The head of the 1 ← 0 band of ²⁶Mg¹²¹Sb

For the ⁴Σ⁻ state of ²⁶Mg¹²¹Sb, with electron spin ignored, let ρ = r/(2.896 Å) > 0 be the scaled bond length and z = 1 − 1/ρ. At rotational quantum number J, in cm⁻¹,

H_J = 0.09398(−d²/dρ² + J(J + 1)/ρ²) + V, V = 92900z² − 178000z³ − 185000z⁴ − 279000z⁵ + 4700000z⁶.

The constant B = 0.09398 belongs to the reduced mass 21.387 u. V was fitted to B3LYP/def2-TZVPP energies from 2.58 to 3.48 Å (rms error 1 cm⁻¹ about its unrounded minimum) and made to keep a single well outside that range; the rounded numbers define H_J.

Its eigenvalues are E(v, J), v = 0, 1, …. The R branch has lines R(J) = E(1, J + 1) − E(0, J). Find a J at which they stop rising and turn back, and prove it. All claims are about this model, not about experiment.

Bounds, including derived ones, are rounded outwards (lower ones down, upper ones up). Widths come from the rounded bounds, not all of which are printed.

An uncertified grid solution has rotational constants B₀ = 0.0935615 and B₁ = 0.0927068. With m = J + 1 the lines are then near 183.35 + 0.1862683m − 0.0008547m², highest at J ≈ 108.0. The centrifugal term −4Dm³, with D = 0.09398²/92900 = 9.51×10⁻⁸, moves this to 101.0, and the grid's own lines peak at J = 96. A proof needs opposite signs for

R(96) − R(95) = E(1, 97) − E(1, 96) − E(0, 96) + E(0, 95),
R(97) − R(96) = E(1, 98) − E(1, 97) − E(0, 97) + E(0, 96).

Upper bounds alone decide neither. Sharp lower bounds up to v = 1 need a rough one on v = 2. Sturm's theorem gives V ≥ 48700(z + 0.005)² − 3 on z < 1. This Kratzer potential has the exact levels 48700·1.005²·(1 − g/n²) − 3, with g = 48700/0.09398 = 518195.361 and n = v + ½ + √(g + (J + ½)²). Hence E(2, 95) ≥ 1178.8 (n = 728.665002), E(2, 96) ≥ 1196.2 (n = 728.797192), E(2, 97) ≥ 1213.8 (n = 728.930734) and E(2, 98) ≥ 1231.6 (n = 729.065627).

At J = 97, the 2 functions ρ^(954.5 + k) exp(−940ρ), k = 0, 1, have Ritz values θ = 973.60, 1148.75, rounded up. The residuals (H − θᵢ)φᵢ of the Ritz vectors have the Gram matrix

G ≈ [28.97, −10.13; −10.13, 110.8].

The distances to 1213.8 are d = 240.2, 65.06. Lehmann's lower bounds are the eigenvalues of the matrix form of Temple's formula,

θᵢδᵢⱼ − Gᵢⱼ/√(dᵢdⱼ) ≈ [973.47, 0.08; 0.08, 1147.04],

namely E(0, 97) ≥ 973.47 and E(1, 97) ≥ 1147.03.

The table's first two rows take their upper bounds from ρ^954.5 to ρ^955.5, times exp(−940ρ), and each later row adds one power at either end. Widths of enclosures are relative to 2B = 0.18796, the spacing of lines near the band's origin. Bounds that are not printed are kept to 7 decimals. Lehmann's times leave out optimizing the Kratzer potential and the exponents.

lower bounds | width of E(0, 97) | width of E(1, 97) | R(96) − R(95) | R(97) − R(96) | time
Kratzer | 12800% | 35500% | [−91, 91] | [−91, 91] | 200 ms
Lehmann, 2 functions | 69% | 915% | [−1.9, 1.9] | [−1.9, 1.9] | 20 ms
Lehmann, 4 functions | 0.52% | 883% | [−1.7, 1.7] | [−1.7, 1.7] | 30 ms
Lehmann, 6 functions | 0.11% | 2.8% | [−0.006, 0.006] | [−0.008, 0.004] | 30 ms
Lehmann, 8 functions | 0.00027% | 0.20% | [−0.00002, 0.00070] | [−0.00234, −0.00153] | 30 ms
Lehmann, 10 functions | 0.00011% | 0.0078% | [0.000346, 0.000376] | [−0.001934, −0.001903] | 40 ms
Lehmann, 12 functions | 5.3×10⁻⁵% | 0.00016% | [0.0003611, 0.0003619] | [−0.0019186, −0.0019178] | 50 ms

Both signs are first decided with 10 functions. The last row gives

J | E(0, J) | E(1, J + 1) | R(J)
95 | [938.1265478, 938.1265479] | [1130.9100119, 1130.9100122] | [192.7834640, 192.7834644]
96 | [955.7446692, 955.7446693] | [1148.5284948, 1148.5284951] | [192.7838255, 192.7838259]
97 | [973.5388775, 973.5388776] | [1166.3207849, 1166.3207852] | [192.7819073, 192.7819077]

So the R branch of ²⁶Mg¹²¹Sb turns back at J = 96, about 9.43 cm⁻¹ above the band's origin. The rigid estimate 108.0 is 12 lines too late, and the corrected one, 101.0, is 5 lines too late.

Gaps and ratios use the printed bounds unless stated. Intermediate decimals and uncertified values are each rounded from full precision, but the formula for the lines and both estimates of J use the printed constants.